Partition function of an Ising spin glass on a random cubic graph

Spins σ = ±1 on sites a to n have H = −ΣJσσ′ over 21 bonds.
J = 1: bd, ce, dh, ei, fj, fk, gm, ij, jm
J = −1: bc, bg
J = 2: ah, al, cn, fn, kl, ln
J = −2: ae, dg, hm, ik
Bound ln Z at kT = 2.

Bounds are rounded outwards (lower ones down, upper ones up), and the gaps between them come from the printed numbers.

As a trial state, keep only the tree ae, ah, al, bd, cn, dg, fn, gm, hm, ik, jm, kl, ln. Correlations multiply along it, with t₁ = tanh(1/2) = 0.4621 and t₂ = tanh(1) = 0.7616, so the other bonds' J⟨σσ⟩ are: bc via dgmhaln, −t₁²t₂⁶; bg via d, t₁t₂; ce via nla, −t₂⁴; dh via gm, t₁t₂²; ei via alk, t₂⁴; fj via nlahm, −t₁t₂⁵; fk via nl, t₂³; ij via klahm, t₁t₂⁵. Gibbs–Bogoliubov adds (t₁t₂ + t₁t₂² + t₂³ − t₁²t₂⁶)/T to 14 ln 2 + 10 ln cosh(1) + 3 ln cosh(1/2), so ln Z ≥ 14.912. Retuning the tree's correlations gives 15.148, with bd moving most, to 0.71.

If a random tree contains each bond with probability ρ, then H is the mean of tree models with couplings J/ρ, and convexity bounds ln Z from above. With the two trees
ae, ah, bc, bd, ce, cn, fj, gm, hm, ik, jm, kl, ln
ah, al, bg, cn, dg, dh, ei, fk, fn, hm, ij, ik, kl
equally likely, ln Z ≤ 14 ln 2 + (5/2) ln cosh(2) + (21/2) ln cosh(1) ≤ 17.572. Weighting all spanning trees by Π|J| makes ρ = |J| times the effective resistance: it runs from about 0.46 on fk to about 0.76 on ah. The unrounded values give 17.492.

Any n sites can hold Σρ ≤ n − 1, and within that limit the best ρ evens out |J|/ρ. Taking the densest part each time, and then contracting it, gives the bonds among a, c, e, f, i, k, l, n, with Σ|J| = 17 for seven tree bonds; then the rest, with Σ|J| = 14 for six tree bonds. So ln Z ≤ 14 ln 2 + 7 ln cosh(17/14) + 6 ln cosh(7/6) ≤ 17.340, whatever the signs.

Splitting Z by the relative signs of some spins merges them into one, which feels the sum of their fields. Each line bounds one branch's ln Z with its own best ρ, after any constant ΣJσσ′/T among the merged spins.
j = k: field 2f − i + 2l + m; 13 ln 2 + 3 ln cosh(4/3) + 5 ln cosh(6/5) + 3 ln cosh(7/6) + ln cosh(1) ≤ 16.2335
j = −k: field 3i − 2l + m; 13 ln 2 + ln cosh(3/2) + 7 ln cosh(17/14) + 3 ln cosh(7/6) + ln cosh(1) ≤ 16.2378
j = k = n: field 2c + 4f − i + 4l + m; 12 ln 2 + 2 ln cosh(2) + 5 ln cosh(6/5) + 3 ln cosh(7/6) + ln cosh(1) ≤ 16.069
j = k = −n: field −2c − i + m; 12 ln 2 + 8 ln cosh(17/16) + 2 ln cosh(1) ≤ 13.043
j = −k = n: field 2c + 2f + 3i + m; 12 ln 2 + ln cosh(3/2) + 8 ln cosh(9/8) + 2 ln cosh(1) ≤ 14.298
j = −k = −n: field −2c − 2f + 3i − 4l + m; 12 ln 2 + ln cosh(2) + ln cosh(3/2) + 3 ln cosh(4/3) + 2 ln cosh(5/4) + 3 ln cosh(7/6) + ln cosh(1) ≤ 16.024
The table sums Z over these branches and those of further splits, giving each its own retuned tree for the lower bound. The spins are picked greedily for the upper bound, in an untimed search. Gaps are relative to ln Z − 14 ln 2, which by enumeration is 5.889.
spins merged | ln Z ≥ | ln Z ≤ | gap | time
jk | 15.186 | 16.929 | 30% | 0.1 s
jkn | 15.304 | 16.846 | 26% | 0.2 s
jkne | 15.437 | 16.645 | 21% | 0.4 s
jknel | 15.452 | 16.136 | 12% | 0.6 s
jknelh | 15.493 | 15.925 | 7.3% | 1 s
jknelhb | 15.564 | 15.750 | 3.2% | 2 s
jknelhbg | 15.592 | 15.593 | 0.017% | 0.4 s

Of one ring of 3 bonds, none is frustrated; of three rings of 4 bonds, fjik is frustrated. Enumeration gives the levels −25 (×6), −23 (×14), −21 (×20), −19 (×52), … and ln Z = 15.593. Bethe's choice ρ = 1 gives 15.363, which the bounds already show to be too low. At other temperatures, without branching, ln Z is bounded as follows.
T | tree ≥ | exact | reweighted ≤
8 | 10.04 | 10.11 | 10.28
4 | 11.08 | 11.30 | 11.89
1 | 26.62 | 27.13 | 31.81
1/2 | 51.40 | 51.83 | 62.70